He⁺ in a 120° wedge of a ball: hypervirial bounds

In atomic units, H = −½∇² − 2/r acts in the 3D continuum region r < 2, 0 < φ < 2π/3, with ψ = 0 at r = 2 and ψ = 0 on the flat part of the boundary. The wave function is regular at r = 0. Use moments of the density to locate E, the second level with the angular factor (sin θ)^(3/2) sin(3φ/2), and its force on the wall at r = R = 2, meaning −∂E/∂R at fixed potential. Levels are counted within that sector.

Bounds, including intermediate ones, are rounded outwards (lower ones down, upper ones up). Gaps come from the printed numbers.

With r = 2x and e = 8E, u = r × (radial function) obeys −u″ + Qu = eu, where Q = (15/4)/x² − 8/x. Let ∫u² dx = 1 and w = u′(1)². For g(0) = 0, the commutator with g∂ + ∂g gives ⟨Dg⟩ = g(1)w, where Dg = ½g‴ + 2(e − Q)g′ − Q′g. So
  g = x: w = 2e + 8⟨1/x⟩
  g = x²: w = 4e⟨x⟩ − (15/2)⟨1/x⟩ + 24
  g = x³: w = 6e⟨x²⟩ − 12 + 40⟨x⟩
  g = x⁴: w = 8e⟨x³⟩ − (21/2)⟨x⟩ + 56⟨x²⟩
  g = x⁵: w = 10e⟨x⁴⟩ + 72⟨x³⟩
  g = x⁶: w = 12e⟨x⁵⟩ + (45/2)⟨x³⟩ + 88⟨x⁴⟩
  g = x⁷: w = 14e⟨x⁶⟩ + 60⟨x⁴⟩ + 104⟨x⁵⟩
  g = x⁸: w = 16e⟨x⁷⟩ + (231/2)⟨x⁵⟩ + 120⟨x⁶⟩
If Dg > 0 inside and g(1) ≤ 0, the two sides have opposite signs, so no level has that e. Dg is linear in e, so checking two energies excludes all between. The windows below are placed knowing the levels, from local-energy bounds.

g = x − 6x² + 107x³ − 944x⁴ + 2989x⁵ − 4262x⁶ + 2828x⁷ − 713x⁸ has g(1) = 0 and
  x·Dg = e(2x − 24x² + 642x³ − 7552x⁴ + 29890x⁵ − 51144x⁶ + 39592x⁷ − 11408x⁸) + 53 − 1428x + 14192x² − 52864x³ + 119313x⁴ − 205376x⁵ + (423521/2)x⁶ − 85560x⁷.
At e = 22 that is 53 − 1384x + 13664x² − 38740x³ − 46831x⁴ + 452204x⁵ − (1826815/2)x⁶ + 785464x⁷ − 250976x⁸, which stays above 2.9 on 0 < x < 1, coming closest near x = 0.73.
At e = 31 that is 53 − 1366x + 13448x² − 32962x³ − 114799x⁴ + 721214x⁵ − (2747407/2)x⁶ + 1141792x⁷ − 353648x⁸, which stays above 3.6 on 0 < x < 1, coming closest near x = 0.36.
This excludes 22 ≤ e ≤ 31.

g = 2x − 36x² + 317x³ − 1560x⁴ + 4321x⁵ − 6864x⁶ + 6209x⁷ − 2977x⁸ + 588x⁹ has g(1) = 0 and
  x·Dg = e(4x − 144x² + 1902x³ − 12480x⁴ + 43210x⁵ − 82368x⁶ + 86926x⁷ − 47632x⁸ + 10584x⁹) + 286 − 4668x + 29060x² − 87360x³ + 156672x⁴ − 231492x⁵ + (603785/2)x⁶ − 244344x⁷ + 79968x⁸.
At e = 35 that is 286 − 4528x + 24020x² − 20790x³ − 280128x⁴ + 1280858x⁵ − (5161975/2)x⁶ + 2798066x⁷ − 1587152x⁸ + 370440x⁹, which stays above 1.3 on 0 < x < 1, coming closest near x = 0.43.
At e = 41 that is 286 − 4504x + 23156x² − 9378x³ − 355008x⁴ + 1540118x⁵ − (6150391/2)x⁶ + 3319622x⁷ − 1872944x⁸ + 433944x⁹, which stays above 0.68 on 0 < x < 1, coming closest near x = 0.38.
This excludes 35 ≤ e ≤ 41.

Local-energy bounds show that the second level is the only one between e = 41 and 84, with the next Δ ≈ 61.8 higher. For each degree of g, linear programs extend chains of excluded windows inwards from those two values until the steps become small, each aimed part of the way to the known level and checked exactly. On what is left, any g with g(1) = 1 puts w between the extremes of Dg.
degree | new windows | e ≥ | e ≤ | gap/Δ | w ≥ | w ≤ | seconds
4 | 0 | 41 | 84 | 0.70 | – | – | 0.05
6 | 0 | 41 | 84 | 0.70 | – | – | 0.07
8 | 0 | 41 | 84 | 0.70 | – | – | 0.09
10 | 5 | 49 | 84 | 0.57 | – | – | 0.2
12 | 18 | 52.2 | 54.6 | 0.039 | 122.4 | 127.2 | 0.7
14 | 12 | 53.07 | 53.32 | 0.0040 | 124.16 | 124.65 | 0.7
16 | 12 | 53.162 | 53.180 | 2.9e-4 | 124.345 | 124.379 | 0.9
The best of these give 6.6452 ≤ E ≤ 6.6475, and the force w/(2R³) = w/16 lies between 7.7715 and 7.7737.

The eigenfunction has e ≈ 53.2, ⟨1/x⟩ ≈ 2.252, ⟨x⟩ ≈ 0.5513 and ⟨x²⟩ ≈ 0.3583 (uncertified), so the first relation reads w ≈ 106.4 + 18.0 ≈ 124.